Necessary and sufficient conditions for the well e^(−r) + e^(−3r) to bind

In the continuum in three dimensions, H = −∇² − g v(r) (ħ = 1, mass ½), with v(r) = e^(−r) + e^(−3r). For angular momenta ℓ = 0, 1, 3, 4, 5, 7 and 10, bound the coupling at which the first bound state appears.

Bounds and their coefficients are rounded outwards (lower bounds down, sufficient couplings up). The table of lower bounds and the errors come from the printed numbers.

With t = ln r and λ = ℓ + ½, a sector binds exactly when some w(t), which stands for √r times the radial function, has ∫(w′² + λ²w²) dt < g∫q w² dt, where q = r²v. Hölder's inequality and the sharp Sobolev inequality on the line then require g^p I(p) ≥ C(2λ)^(2p−1), with I(p) = ∫q^p dt and C = p^p Γ(p)²/((p − 1)^(p−1) Γ(2p)) (Glaser–Martin–Grosse–Thirring). p = 1 is Bargmann's condition.

I(1) = ∫ [r e^(−r) + r e^(−3r)] dr = 1 + 1/9 = 10/9 ≈ 1.11111, so g ≥ 9λ/5
I(5/4) = ∫ r^(3/2) (e^(−r) + e^(−3r))^(5/4) dr ≈ 0.851212, so g ≥ 2.9331λ^(6/5)
I(3/2) = ∫ r²(e^(−r) + e^(−3r))^(3/2) dr ≈ 0.666818, so g ≥ 3.3458λ^(4/3)
I(2) = ∫ [r³e^(−2r) + 2r³e^(−4r) + r³e^(−6r)] dr = 3/8 + 3/64 + 1/216 = 737/1728 ≈ 0.426505, so g ≥ 3.5362λ^(3/2)
I(3) = ∫ [r⁵e^(−3r) + 3r⁵e^(−5r) + 3r⁵e^(−7r) + r⁵e^(−9r)] dr = 40/243 + 72/3125 + 360/117649 + 40/177147 ≈ 0.190935, so g ≥ 3.3533λ^(5/3)
I(4) = ∫ [r⁷e^(−4r) + 4r⁷e^(−6r) + 6r⁷e^(−8r) + 4r⁷e^(−10r) + r⁷e^(−12r)] dr = 315/4096 + 35/2916 + 945/524288 + 63/312500 + 35/2985984 ≈ 0.0909228, so g ≥ 3.1247λ^(7/4)
I(6) = ∫ [r¹¹e^(−6r) + 6r¹¹e^(−8r) + 15r¹¹e^(−10r) + 20r¹¹e^(−12r) + 15r¹¹e^(−14r) + 6r¹¹e^(−16r) + r¹¹e^(−18r)] dr ≈ 0.0225225, so g ≥ 2.8075λ^(11/6)
p → ∞ is Hardy's bound. q peaks at r ≈ 1.92, where dq/dr = −r(r − 2)e^(−r) − r(3r − 2)e^(−3r) vanishes, and q ≤ 0.55207 gives g ≥ 1.8113λ².

The resulting lower bounds on g are:
ℓ | p = 1 | 5/4 | 3/2 | 2 | 3 | 4 | 6 | ∞
0 | 0.900 | 1.276 | 1.3277 | 1.250 | 1.05 | 0.928 | 0.787 | 0.452
1 | 2.70 | 4.77 | 5.74 | 6.49 | 6.591 | 6.35 | 5.90 | 4.07
3 | 6.30 | 13.1 | 17.7 | 23.1 | 27.0 | 27.98 | 27.91 | 22.1
4 | 8.10 | 17.8 | 24.8 | 33.7 | 41.1 | 43.44 | 44.246 | 36.6
5 | 9.90 | 22.6 | 32.4 | 45.6 | 57.4 | 61.7 | 63.92 | 54.7
7 | 13.5 | 32.9 | 49.1 | 72.6 | 96.3 | 106.2 | 112.8 | 101
10 | 18.9 | 49.2 | 76.9 | 120 | 168 | 191 | 209.1 | 199

As v never rises, the s wave also needs √g ∫√v dr ≥ π/2 (Calogero–Cohn), and ∫√v dr ≈ 2.17886 gives g ≥ 0.51. Martin's s-wave condition is g² ∫v dr ∫r²v dr ≥ 1. Here ∫v dr = 1 + 1/3 = 4/3 ≈ 1.33333 and ∫r²v dr = 2 + 2/27 = 56/27 ≈ 2.07407, so g ≥ 0.60.

Any trial w gives a sufficient coupling, the left side's integral over the right's. Calogero's has a kink at r = R, and the Sobolev optimizers are smooth.
ℓ = 0: √min(r/R, R/r) with R = 1.7 gives 1/0.63813, or 1.57. √sech(ln(r/1.6)) gives (3π/8)/0.880320, or 1.3383.
ℓ = 1: min(r/R, R/r)^(3/2) with R = 1.8 gives 3/0.32064, or 9.36. sech²(3 ln(r/1.6)/4) gives (24/5)/0.713604, or 6.727.
ℓ = 3: min(r/R, R/r)^(7/2) with R = 1.9 gives 7/0.15272, or 45.9. sech³(7 ln(r/1.8)/6) gives (64/5)/0.453191, or 28.245.
ℓ = 4: min(r/R, R/r)^(9/2) with R = 1.9 gives 9/0.12025, or 74.9. sech⁵(9 ln(r/1.8)/10) gives (1536/77)/0.449827, or 44.347.
ℓ = 5: min(r/R, R/r)^(11/2) with R = 1.9 gives 11/0.099019, or 111.1. sech⁵(11 ln(r/1.8)/10) gives (512/21)/0.379696, or 64.22.
ℓ = 7: min(r/R, R/r)^(15/2) with R = 1.9 gives 15/0.073064, or 206. sech⁸(15 ln(r/1.8)/16) gives (98304/2431)/0.352846, or 114.605.
ℓ = 10: min(r/R, R/r)^(21/2) with R = 1.9 gives 21/0.052375, or 401. sech⁸(21 ln(r/1.9)/16) gives (688128/12155)/0.259360, or 218.28.

A validated node count gives the true thresholds, and relative errors are measured from the middle of its interval. The table has them for the better upper bound and for the best finite p above. Its last columns share out the latter's loss, unless that is negligible, between the two inequalities, in the true state (uncertified).
ℓ | between | upper bound's error | p | its error | Hölder's share | Sobolev's
0 | 1.33642 and 1.33643 | 0.14% | 3/2 | 0.65% | 85% | 15%
1 | 6.6723 and 6.6724 | 0.82% | 3 | 1.2% | 65% | 35%
3 | 28.1482 and 28.1483 | 0.34% | 4 | 0.60% | 62% | 38%
4 | 44.3116 and 44.3117 | 0.080% | 6 | 0.15% | 68% | 32%
5 | 64.096 and 64.097 | 0.19% | 6 | 0.28% | 61% | 39%
7 | 114.5305 and 114.5306 | 0.065% | 6 | 1.5% | 54% | 46%
10 | 217.350 and 217.351 | 0.43% | 6 | 3.8% | 53% | 47%